Temple and Lehmann bounds for the Cornell potential for charmonium in the p wave

In the continuum in three dimensions, H = −0.625∇² + V(r), in GeV and GeV⁻¹, for two quarks of mass 1.6, with V(r) = −0.25/r + 0.15r. Bound the lowest level E with ℓ = 1, using N-term polynomials in r times r² e^(−0.7r) or in r² times r² e^(−0.1r²) as reduced radial functions. Errors are relative to the kinetic energy.

Bounds are rounded outwards (lower ones down, upper ones up), and Temple's parameter ρ is rounded down. Errors and the gap come from the printed numbers.

Temple's bound, E ≥ ⟨H⟩ − σ²/(ρ − ⟨H⟩) with σ² = ⟨H²⟩ − ⟨H⟩², follows from (H − E)(H − ρ) ≥ 0. It needs a ρ above ⟨H⟩ and no higher than the rest of this sector's spectrum. Interval arithmetic shows V + 1.25/r² ≥ 1.6847 + 0.01764/sinh²(0.14r) − 1.5335775 sech²(0.14r). That Pöschl–Teller potential, a constant plus 0.625[α²s(s − 1)/sinh²(αr) − α²b(b + 1) sech²(αr)] with α = 0.14, s = 1.8 and b = 10.7, adds 0.625[−α²(b − s − 2n)²] to that constant for n nodes. It therefore has its second level at 1.6847 + 0.625[−(0.14·6.9)²] ≈ 1.1015, so take ρ = 1.1. For reference, node counting gives 0.7294393 < E < 0.7294394, with a kinetic energy near 0.299. The tables give the N-term Ritz upper bound, that state's variance and Temple bound, and Lehmann's lower bound. Brackets give errors from the middle of the node count's interval.

For u = r² e^(−0.7r), Hu/u = 1.5/r − 0.30625 + 0.15r. ⟨1/r⟩ = 7/20 = 0.35 and ⟨r⟩ = 25/7 ≈ 3.571429, so ⟨H⟩ ≈ 0.754464. The square is 2.25/r² − 0.91875/r + 0.5437890625 − 0.091875r + 0.0225r², so ⟨H²⟩ ≈ 0.36750 − 0.32156 + 0.54379 − 0.32813 + 0.34439 ≈ 0.60599 and σ² ≈ 0.03677. Temple subtracts 0.03677/0.3455 ≈ 0.1064.
With u normalized and ru added, the matrices of 1, H and H² are S ≈ [[1, 3.57143], [3.57143, 15.3061]], H ≈ [[0.754464, 2.70217], [2.70217, 12.7742]] and G ≈ [[0.605989, 2.06717], [2.06717, 11.3121]]. From the unrounded entries, Ritz's equation is λ² − 1.96821λ + 0.915708 ≈ 0. Lehmann's bound, the best Temple bound in the span, is the root below ρ of det(G − ρH − λ(H − ρS)), here λ² − 3.62858λ + 2.05312 ≈ 0.
N | Ritz | its σ² | its Temple bound | Lehmann
1 | 0.755 (8.5%) | 0.0368 | 0.648 (27%) | 0.648 (27%)
2 | 0.7545 (8.4%) | 0.0382 | 0.643 (29%) | 0.701 (9.5%)
3 | 0.7344 (1.7%) | 0.00517 | 0.7202 (3.1%) | 0.7263 (1.0%)
4 | 0.73012 (0.23%) | 0.00287 | 0.7223 (2.4%) | 0.7268 (0.88%)
6 | 0.72962 (0.060%) | 0.000441 | 0.7284 (0.35%) | 0.72917 (0.090%)
8 | 0.729452 (0.0042%) | 0.000103 | 0.72917 (0.090%) | 0.729352 (0.029%)
At N = 8 (80 ms), the Ritz state's innermost 1% of probability carries 79% of σ², and its outermost 1% carries 5%. The node count's ρ = 1.113 would take Lehmann's bound to 0.729399 (0.013%).

For u = r² e^(−0.1r²), Hu/u = −0.25/r + 0.625 + 0.15r − 0.025r². ⟨1/r⟩ = 4√5/(15√π) ≈ 0.3364177, ⟨r⟩ = 8√5/(3√π) ≈ 3.364177 and ⟨r²⟩ = 25/2 = 12.5, so ⟨H⟩ ≈ 0.7330221. The square is 0.0625/r² − 0.3125/r + 0.315625 + 0.2r − 0.00875r² − 0.0075r³ + 0.000625r⁴, so ⟨H²⟩ ≈ 0.0083333 − 0.1051305 + 0.3156250 + 0.6728353 − 0.1093750 − 0.3784699 + 0.1367188 ≈ 0.5405370 and σ² ≈ 0.0032156. Temple subtracts 0.0032156/0.36698 ≈ 0.008762.
Adding r²u gives S ≈ [[1, 12.5], [12.5, 218.75]], H ≈ [[0.733022, 9.0721], [9.0721, 183.694]] and G ≈ [[0.540537, 6.59641], [6.59641, 162.866]]. From the unrounded entries, Ritz's equation is λ² − 1.8758426λ + 0.83758111 ≈ 0. Lehmann's is λ² − 2.15454λ + 1.03592 ≈ 0.
N | Ritz | its σ² | its Temple bound | Lehmann
1 | 0.73303 (1.2%) | 0.00322 | 0.7242 (1.8%) | 0.7242 (1.8%)
2 | 0.732702 (1.1%) | 0.003161 | 0.7240 (1.8%) | 0.7242 (1.8%)
3 | 0.72981 (0.12%) | 0.000804 | 0.7276 (0.62%) | 0.7280 (0.48%)
4 | 0.72971 (0.091%) | 0.000659 | 0.7279 (0.51%) | 0.7280 (0.48%)
6 | 0.729513 (0.025%) | 0.000295 | 0.72871 (0.24%) | 0.72878 (0.22%)
8 | 0.729471 (0.011%) | 0.000176 | 0.72899 (0.15%) | 0.72902 (0.14%)
At N = 8 (90 ms), the Ritz state's innermost 1% of probability carries 69% of σ², and its outermost 1% carries 5%.

With ρ = 1.1, the tables give at best 0.729352 ≤ E ≤ 0.729452, a gap of 0.033%.